Is there a gap in a weighted Fredkin chain?

Each site of an infinite chain has the states |u⟩, |d⟩, and H = Σhᵢ, where hᵢ acts on 3 consecutive sites as P₁ + 2P₂ + P₃, with orthogonal projectors on
P₁: |udu⟩ − 4|uud⟩
P₂: 2|dud⟩ − |udd⟩
P₃: the span of |duu⟩, |ddu⟩
Bound Δ, the infimum of the positive spectrum over all finite defects and domain walls between zero-energy states.

All bounds are rounded outwards (lower ones down, upper ones up). The percentage width comes from the printed bounds, as does the percentage after “at least”, which is rounded down.

The moves conserve the count N(d). Up to period 3, the repeating patterns on which no term acts are u and d.

Upper bounds. H maps a finite defect in such patterns only to other shapes and positions of it, and any positive level among these is at least Δ (z is the Bloch phase per step, tried at ±1). A search of hundreds of defects for low levels gave these examples:
- …uuu d uuu… only hops, in steps of 1. On it 17H = 34 − 4z − 4z⁻¹. At z = 1 this is 26/17.
- …ddd u ddd… only hops, in steps of 1. On it 5H = 15 − 4z − 4z⁻¹. At z = 1 this is 7/5.
- …uuu ddd… reaches more than 1000 shapes. Keeping 3, 10, 40, 200, 1000 of them, always adding the narrowest neighbour (widths up to 3, 5, 7, 9, 11), and minimizing ⟨H²⟩/⟨H⟩, which ignores zero modes, gives Δ ≤ 0.978, 0.7936, 0.791947, 0.791940, 0.791940.

On 4 sites, h₁+h₂ splits the strings on which it acts into connected classes:
uuud uudu uduu: [[16,−4,0], [−4,17,−4], [0,−4,18]]/17, characteristic polynomial (x − 1)(289x² − 578x + 256), eigenvalues (17 − √33)/17, 1, (17 + √33)/17
uudd udud: [[114,−88], [−88,141]]/85, characteristic polynomial 85x² − 255x + 98, eigenvalues 0.453, 2.55
uddu duud dudu: [[119,0,−68], [0,165,−20], [−68,−20,141]]/85, characteristic polynomial 85x³ − 425x² + 643x − 271, eigenvalues 0.700, 1.89, 2.41
uddd dudd ddud: [[2,−4,0], [−4,10,−4], [0,−4,13]]/5, characteristic polynomial 25x³ − 125x² + 144x − 4, eigenvalues 0.0285, 1.74, 3.23
duuu (and 1 more with this spectrum): 1
dduu: 2

On 5 sites, h₁+h₂+h₃ has these lowest classes:
uuuud uuudu uuduu uduuu: [[16,−4,0,0], [−4,17,−4,0], [0,−4,34,−4], [0,0,−4,18]]/17, characteristic polynomial (x − 1)(289x³ − 1156x² + 1396x − 512), eigenvalues 0.711, 1, 1.18, 2.11
uuudd uudud uuddu uduud ududu: [[114,−88,0,0,0], [−88,221,0,−20,0], [0,0,199,0,−88], [0,−20,0,170,−20], [0,0,−88,−20,146]]/85, eigenvalues 0.746, 0.917, 1.99, 3.12, …
uuddd ududd uddud duudd dudud: [[114,−88,0,0,0], [−88,175,−68,0,0], [0,−68,255,0,−68], [0,0,0,199,−88], [0,0,−68,−88,277]]/85, eigenvalues 0.498, 1.51, 2.30, 3.31, …
udddu duddu dduud ddudu: [[119,−68,0,0], [−68,255,0,−68], [0,0,250,−20], [0,−68,−20,226]]/85, characteristic polynomial 425x⁴ − 4250x³ + 15013x² − 21812x + 10628, eigenvalues 1.00, 2.19, 2.97, 3.84
udddd duddd ddudd dddud: [[2,−4,0,0], [−4,10,−4,0], [0,−4,15,−4], [0,0,−4,13]]/5, characteristic polynomial 25x⁴ − 200x³ + 503x² − 404x + 12, eigenvalues 0.0309, 1.63, 2.46, 3.88
duuuu (and 1 more with this spectrum): 1

A short certificate, checked exactly, is M = 0.3{h₁,h₂} + 0.7{h₂,h₃} + {h₁,h₃} + ΣᵢΣ_P aᵢ(P) g(P) Pᵢ ≥ 0, where h = Σg(P) P:
projector | g | a₁, a₂, a₃ | g − Σa
P₁ | 1 | 0.2, 0.2, 0.16 | 0.44
P₂ | 2 | 0.2, 1, 0.36 | 0.44
P₃ | 1 | 0.2, 0.3, 0.06 | 0.44
The anticommutators have total weight 1 at each distance up to 2, as in H², and farther terms commute and have products ≥ 0. So the translates of M add up to at most H² − 0.44H, and Δ ≥ 0.44.

Lower bounds. Let εₘ be the least nonzero level of m consecutive terms with open ends. Terms more than 2 apart commute, so their products are ≥ 0, and ‖h‖ ≤ 2. Squaring the block and adding its translates, as Knabe did, then gives Δ ≥ (mεₘ − 2² × 2)/(m − 2), which no length below makes positive. More flexibly, a semidefinite program makes Σᵢⱼhᵢhⱼ/(m − |i − j|) − γΣhᵢ/m + Y⊗1 − 1⊗Y ≥ 0 on the block, where Y acts on the excited states of m − 1 terms, within each class of strings that they connect. Over all translates Y cancels and only distant products are missing, so H² ≥ γH and Δ ≥ γ.
m | largest matrix | εₘ ≥ | in the class of | unknowns in Y | γ | seconds
3 | 5 | 0.0308 | udddd | 24 | 0.710 | 0.07
4 | 9 | 0.0310 | uddddd | 74 | 0.7842 | 0.09
5 | 14 | 0.0310 | udddddd | 230 | 0.79098 | 0.1
6 | 28 | 0.0310 | uddddddd | 762 | 0.791845 | 0.5
7 | 48 | 0.0310 | udddddddd | 2576 | 0.791930 | 4
8 | 90 | 0.0310 | uddddddddd | – | not run | 0.1
9 | 165 | 0.0310 | udddddddddd | – | not run | 0.3

What mattered at m = 6. Each version of that inequality is limited by a worst block state (uncertified), whose products at distance 0, 1, … add up to about the best γ, in units of its energy. With Y = 0 it has 51, 46, 3, <1, ≈0, ≈0% of its energy on successive terms, whereas Y forces equal shares.
version | % of its energy in the leading parts of h | products by distance | γ
Y = 0 | P₂: 52, P₃: 48 | 1.524, −1.965, 0.227, ≈0, ≈0, ≈0 | none
no products beyond distance 2 | P₁: 94, P₂: 4, P₃: 2 | 1.041, −0.354, 0.036 | 0.722
full | P₁: 94, P₃: 3, P₂: 3 | 1.026, −0.334, 0.040, 0.053, 0.005, 0.001 | 0.791845

So 0.791930 ≤ Δ ≤ 0.791940, a width of 0.0013% of the upper bound. The level ε₉ ≤ 0.0311, with 54, 42, 4, <1, ≈0, ≈0, ≈0, ≈0, ≈0% of its energy on successive terms, lies at least 96% below Δ: the ends put it inside the bulk gap.